BeB⁸⁺ at a bond length of 0.25: a moment bootstrap for the energy, and which identities to add

An electron moves around two fixed nuclei on the z axis: A, of charge 5, at z = −0.125, and B, of charge 4, at z = 0.125. The boron nucleus is A, not B. The electron's distances are a from A and b from B. E is the ground-state energy. In atomic units, without the constant Coulomb energy between A and B,
  H = −∇²/2 + V, with V = −5/a − 4/b.
A large variational calculation gives E ≈ −28.4036 (computed), and the continuum starts at 0. The task is to prove a lower bound without a basis set.

The configurations are |a − b| ≤ 0.25 ≤ a + b. Let c = (a² + b² − 0.0625)/(2ab), the cosine of the angle between the directions to A and B. The lowest state is unique and has no nodes, so it is a function of a and b. With Δ = ∇²,
  |∇a|² = 1, |∇b|² = 1, ∇a·∇b = c, Δa = 2/a, Δb = 2/b.

Let ψ be the lowest state, ⟨X⟩ the mean of X with weight |ψ|², and g = ∇ ln ψ. For any function f, ⟨f(H − E)⟩ = 0, which after integrating by parts reads
  ⟨f|g|²/2 + f(V − E) − Δf/4⟩ = 0.
For any vector field Y, integrating by parts gives
  ⟨Y·g + div Y/2⟩ = 0,
where div(h∇v) = ∇h·∇v + hΔv. Here Y and ∇f must stay bounded near the charges, have no jumps, and grow at most like a power, so that no boundary term is left. The bootstrap keeps a few of these identities, forgets that they come from a wave function, and allows any probability distribution of the configuration and of g that satisfies them. The bound is the lowest energy of any allowed distribution. An identity that this distribution already satisfies can't improve it alone. One that it violates may not either, if other distributions tie with it. To prove a bound, add the identities with multipliers, so that f and Y become sums. Completing the square in g gives
  ⟨f(V − E) − Δf/4 + div Y/2 − |Y|²/(2f)⟩ ≤ 0, provided that f ≥ 0.
So if the function in these brackets is nowhere negative with E₀ in place of E, then (E − E₀)⟨f⟩ ≥ 0, and E ≥ E₀. “Proved” means that this was verified rigorously for all configurations by Bernstein subdivision. Proved bounds are rounded down, and the gaps and their percentages come from the bounds and E as printed. Limits are for ε → 0⁺, and a vanishing probability can still add to a mean that is large there. The distributions are rounded, so they meet even the kept identities only to within about 3% of their terms.

Each round scans a list of 20 simple identities for single additions, taking each f with its matching Y. It also looks for groups, by adding all the identities up to some degree and, if they gain, dropping the least useful in turn. It sets aside additions that gain too little, are numerically doubtful, or would bring more than 6 new identities or 17 in all. Of the rest it keeps the one with the largest estimate of ln(old gap/new gap)/(n + 1), even if another has a better bound. Here n is the number of identities added, and the gap is to the computed E. Any other additions shown are picked afterwards, and only if their bounds are worse and don't nearly tie. The tests on the distributions also come afterwards, and play no part in the choice.

Start with (1), (2) and (3):
  (1) f = 1: ⟨|g|²⟩/2 − 5⟨1/a⟩ − 4⟨1/b⟩ − E = 0.
  (2) Y = ∇a: ⟨∇a·g⟩ + ⟨1/a⟩ = 0.
  (3) Y = ∇b: ⟨∇b·g⟩ + ⟨1/b⟩ = 0.
With f = 1 and Y = 5∇a + 4∇b, E ≥ −40.5 is proved, which leaves a gap of 12 to the computed E.
The allowed distribution with the lowest energy is about this one (computed), which no wave function has:
  probability 1 at a = 0.2, b = 0.45 (on the axis, on the side of A), with g = −5∇a − 4∇b
  probability 6.8ε at a = 0.25 + ε, b = ε (at B), with g = −5∇a − 4∇b
  probability 4ε at a = ε, b = 0.25 + ε (at A), with g = −5∇a − 4∇b

Round 1. Some of the candidate identities, tested on this distribution with E = −40.5:
  (4) f = a: ⟨a|g|²⟩/2 − ⟨1/a⟩/2 − 5 − 4⟨a/b⟩ − E⟨a⟩ = 0.
    Here the left side is 8.10 − 4.50 − 5.00 − 8.58 + 8.10 ≈ −1.88.
  (5) Y = a∇a: ⟨a∇a·g⟩ + 3/2 = 0.
    Here the left side is −1.80 + 1.50 ≈ −0.30.
  (6) Y = a∇b: ⟨a∇b·g⟩ + ⟨a/b⟩ + ⟨c⟩/2 = 0.
    Here the left side is −1.80 + 2.14 + 0.50 ≈ 0.84.
  (7) f = b: ⟨b|g|²⟩/2 − ⟨1/b⟩/2 − 4 − 5⟨b/a⟩ − E⟨b⟩ = 0.
    Here the left side is 18.2 − 4.5 − 4.0 − 16.3 + 18.2 ≈ 11.6.
  (8) Y = b∇a: ⟨b∇a·g⟩ + ⟨b/a⟩ + ⟨c⟩/2 = 0.
    Here the left side is −4.05 + 3.25 + 0.50 ≈ −0.30.
  (9) Y = b∇b: ⟨b∇b·g⟩ + 3/2 = 0.
    Here the left side is −4.05 + 1.50 ≈ −2.55.
Adding identities to those kept so far would give (computed):
  (4), (5) and (6): E ≥ −32.4
  (5), (7), (8) and (9): E ≥ −29.2
Keep (5), (7), (8) and (9). Leaving one of them out would give, for example (computed):
  (5), (7) and (8) alone: E ≥ −30.3
  (7), (8) and (9) alone: E ≥ −32.3
With f = 1 + 0.65b and Y = (2.314 − 3.1a + 14b)∇a + (4.88 − 6b)∇b, E ≥ −29.21 is proved, which leaves a gap of 0.81.
The allowed distribution with the lowest energy is about this one (computed), which no wave function has:
  probability 0.52 at a = 0.281, b = 0.135 (on the side of B), with g = −3.06∇a − 3.74∇b
  probability 0.42 at a = 0.167, b = 0.306 (on the side of A), with g = −5.07∇a − 2.54∇b
  probability 0.048 at a = 0.95, b = 1.2 (on the axis, on the side of A), with g = −9.08∇a + 1.3∇b
  probability 0.012 at a = 0.01, b = 0.24 (between A and B, on the side of A), with g = −4.88∇a − 2.98∇b

Round 2. Some of the candidate identities, tested on this distribution with E = −29.21:
  (10) f = a²: ⟨a²|g|²⟩/2 − 3/2 − 4⟨a²/b⟩ − 5⟨a⟩ − E⟨a²⟩ = 0.
    Here the left side is 2.28 − 1.50 − 1.51 − 1.31 + 2.81 ≈ 0.77.
  (11) Y = a²∇a: ⟨a²∇a·g⟩ + 2⟨a⟩ = 0.
    Here the left side is −0.609 + 0.524 ≈ −0.085.
  (12) Y = a²∇b: ⟨a²∇b·g⟩ + ⟨a²/b⟩ + ⟨ac⟩ = 0.
    Here the left side is −0.612 + 0.379 + 0.153 ≈ −0.080.
  (4) as above.
    Here the left side is 5.50 − 2.81 − 5.00 − 5.40 + 7.65 ≈ −0.06.
  (6) as above.
    Here the left side is −1.49 + 1.35 + 0.26 ≈ 0.12.
Adding identities to those kept so far would give (computed):
  (10), (11) and (12): E ≥ −29.11
  (4) and (6): E ≥ −29.04
  (6) and (10): E ≥ −28.70
Keep (6) and (10). Leaving one of them out would give, for example (computed):
  (6) alone: E ≥ −29.07
  (10) alone: no gain (meaning under about 1% of what is left to gain)
With f = 1 + 0.685b + 0.3a² and Y = (4.353 − 5.1a + 7b)∇a + (2.52 + 8a − 2.2b)∇b, E ≥ −28.72 is proved, which leaves a gap of 0.32.
The allowed distribution with the lowest energy is about this one (computed), which no wave function has:
  probability 0.49 at a = 0.116, b = 0.252 (on the side of A), with g = −4.7∇a − 2.46∇b
  probability 0.22 at a = 0.266, b = 0.097 (on the side of B), with g = −3.38∇a − 4.08∇b
  probability 0.15 at a = 0.46, b = 0.23 (on the side of B), with g = −2.96∇a − 4.66∇b
  probability 0.14 at a = 0.41, b = 0.66 (on the axis, on the side of A), with g = −4.58∇a − 2.89∇b

Round 3. Some of the candidate identities, tested on this distribution with E = −28.72:
  (13) f = b²: ⟨b²|g|²⟩/2 − 3/2 − 5⟨b²/a⟩ − 4⟨b⟩ − E⟨b²⟩ = 0.
    Here the left side is 2.49 − 1.50 − 2.21 − 1.09 + 2.93 ≈ 0.62.
  (14) Y = b²∇a: ⟨b²∇a·g⟩ + ⟨b²/a⟩ + ⟨bc⟩ = 0.
    Here the left side is −0.689 + 0.442 + 0.163 ≈ −0.084.
  (15) Y = b²∇b: ⟨b²∇b·g⟩ + 2⟨b⟩ = 0.
    Here the left side is −0.639 + 0.543 ≈ −0.096.
  (4) as above.
    Here the left side is 5.62 − 2.86 − 5.00 − 4.86 + 6.94 ≈ −0.16.
  (11) as above.
    Here the left side is −0.520 + 0.484 ≈ −0.036.
Adding identities to those kept so far would give (computed):
  (13), (14) and (15): E ≥ −28.62
  (4) and (13): E ≥ −28.59
  (11): E ≥ −28.68
  (15): E ≥ −28.63
Keep (4) and (13). Leaving one of them out would give, for example (computed):
  (4) alone: E ≥ −28.64
  (13) alone: E ≥ −28.63
With f = 1 − 0.3a + 0.35b + 0.3a² + 0.2b² and Y = (3.6953 − 5a + 7b)∇a + (2.807 + 5a − 3b)∇b, E ≥ −28.601 is proved, which leaves a gap of 0.20.
One more round was tried, but did not end in a better proved bound.

With 11 identities, the gap is 1.6% of the first one, and 0.69% of the binding energy.